The ground-state spin of Fe₅Cu₃ as an 8-site fragment of the triangular lattice

Sites 1, 5, 8 are Cu²⁺ (s = 1/2); sites 2, 3, 4, 6, 7 are Fe³⁺ (s = 5/2). H = Σ J Sᵢ·Sⱼ over 11 bonds (model values, cm⁻¹):
J = 60 on 1–3, 2–5, 3–5, 4–5, 5–6, 5–7, 7–8
J = 20 on 2–3, 2–4, 4–6, 6–7
Without diagonalizing, which total spin from 0 to 14 has the least energy E(S)? M is the total Sᶻ.

Bounds are rounded outwards (lower ones down, upper ones up). Differences and the percentage come from the printed bounds.

Lieb–Mattis fails on the loop 2–3–5–2, with its 3 antiferromagnetic bonds. A best collinear state turns 3, 4, 7 down and frustrates 2–5, 5–6, for an energy −1025 + 2×150 = −725 and |M| = 1.

S(A) sums the spins on the sites A, and a ⊗ b → c gives the sizes of two spins and of their sum. In a coupled state Sᵢ acts as gᵢS(A) (projection theorem), with g = 1 at first. Joining A to B adds the energy K times the product S(A)·S(B), where K = Σ J gᵢgⱼ over the bonds between them:
  Align S(2,5) to 3: g = 1/6 for s = 1/2 and 5/6 for s = 5/2, inner bonds 60×1.25 = 75.
  S₇ with S₈, 5/2 ⊗ 1/2 → 2: product (6 − 8.75 − 0.75)/2 = −1.75, K = 60, energy −105; g scales by (8.75 − 1.75)/6 = 7/6 and −1/6.
  S₄ with S(7,8), 5/2 ⊗ 2 → 9/2: product (24.75 − 8.75 − 6)/2 = 5, K = 0, energy 0; g scales by (8.75 + 5)/24.75 = 5/9 and 4/9.
  S(4,7,8) with S₆, 9/2 ⊗ 5/2 → 2: product (6 − 24.75 − 8.75)/2 = −13.75, K = 20×(5/9) + 20×(14/27) = 580/27, energy −7975/27; g scales by (24.75 − 13.75)/6 = 11/6 and −5/6.
  S₁ with S₃, 1/2 ⊗ 5/2 → 2: product (6 − 0.75 − 8.75)/2 = −1.75, K = 60, energy −105; g scales by (0.75 − 1.75)/6 = −1/6 and 7/6.
  S(1,3) with S(4,6,7,8), 2 ⊗ 2 → 4: product (20 − 6 − 6)/2 = 4, K = 0, energy 0; g scales by 1/2 and 1/2.
  S(1,3,4,6,7,8) with S(2,5), 4 ⊗ 3 → 1: product (2 − 20 − 12)/2 = −15, K = 20×(7/12)×(5/6) + 60×(1/6)×(7/12) + 20×(55/108)×(5/6) + 60×(1/6)×(55/108) + 60×(−5/12)×(1/6) + 60×(1/6)×(77/162) = 535/18, energy −2675/6.
So min E ≤ 75 − 2×105 − 7975/27 − 2675/6 = −47315/54, with S = 1. A matrix-product state certifies E(1) ≤ −893.71. Any sector with a lower bound above that is out.

Split H − 100M into solvable pieces, whose minima add up to a lower bound. M′ is a piece's own M:
  40 S₁·S₃ − 50M′ is least at 1/2 ⊗ 5/2 → 2: 40×(−1.75) − 50×2 = −170; likewise S₇·S₈
  20 S₃·S(1,2) − 50M′ is least at 5/2 ⊗ 3 → 3/2: 20×(−8.5) − 50×(3/2) = −245; likewise S₇·S(6,8)
  20 S₅·S(3,7) is least at 1/2 ⊗ 5 → 9/2: 20×(−3) = −60
  20 S₅·S(2,3,6,7) is least at 1/2 ⊗ 10 → 19/2: 20×(−5.5) = −110
  20 S₅·S(2,3,4,6,7) is least at 1/2 ⊗ 25/2 → 12: 20×(−6.75) = −135
  10 S(2,4,5)² − 50M′ is least at spin 3/2: 10×3.75 − 50×(3/2) = −37.5; likewise S(4,5,6)²
Bonds in several pieces get their full J: 40 + 20 = 60 on 1–3; 3×20 = 60 on 2–5, 3–5, 4–5 (and bonds equivalent by symmetry). The pieces' fields total 2×50 = 100 on every site. Subtract the squares' s(s+1) terms, 365. The sum is −2×170 − 2×245 − 60 − 110 − 135 − 2×37.5 − 365 = −1575, so at M = S, E(S) ≥ −1575 + 100S. That reaches −893.71 at S ≈ 6.81, and excludes S ≥ 7.

A moment bound minimizes ⟨H⟩ requiring only ⟨O†O⟩ ≥ 0 for spin polynomials O of a given degree (at degree 3, scalars and vectors on connected sites), and that S² acts as S(S+1) in the moments used. Optimality adds two facts about a sector's lowest state: ⟨[H, Sᵢ·Sⱼ×Sₖ]⟩ = 0, and ⟨[O, [H, O]]⟩ ≥ 0 for O = Σ c Sᵢ·Sⱼ. Certified bounds on E(S) (costs are for S = 1), with a dash where one wasn't run:
S | multiplets | degree 1 (16 moments, <0.1 s) ≥ | degree 2 (187, 0.1 s) ≥ | + optimality (187, 0.3 s) ≥ | + degree 3 (554, 0.7 s) ≥ | trial ≤
0 | 174 | −1120.74 | −826.12 | −825.50 | −823.95 | −823.90
1 | 498 | −1168.73 | −894.52 | −894.32 | −893.74 | −893.71
2 | 750 | −1169.76 | −884.63 | −884.09 | −881.71 | −881.47
3 | 892 | −1159.41 | −862.41 | – | – | –
4 | 916 | −1136.04 | −826.92 | – | – | –
5 | 844 | −1098.64 | −777.39 | – | – | –
6 | 708 | −1046.42 | −713.21 | – | – | –
The spins not listed are already excluded.

Degree 1 removes none; degree 2 removes S = 0 and 2 to 6. E(1) is enclosed to 0.03 cm⁻¹ (0.0034% of 893.71). So the ground state has S = 1, as the collinear state suggests. The lowest level of another spin lies between −881.71 + 893.71 = 12 and −881.47 + 893.74 = 12.27 cm⁻¹ higher.

Uncertified mean ⟨Sᶻᵢ⟩ at M = S = 1 in the last relaxation (trial state in brackets): −0.22 (−0.22) on {1,8}, −1.20 (−1.20) on {2,6}, 1.37 (1.37) on {3,7}, 1.34 (1.34) on {4}, −0.25 (−0.25) on {5}. Over all sites they add up to M, apart from rounding.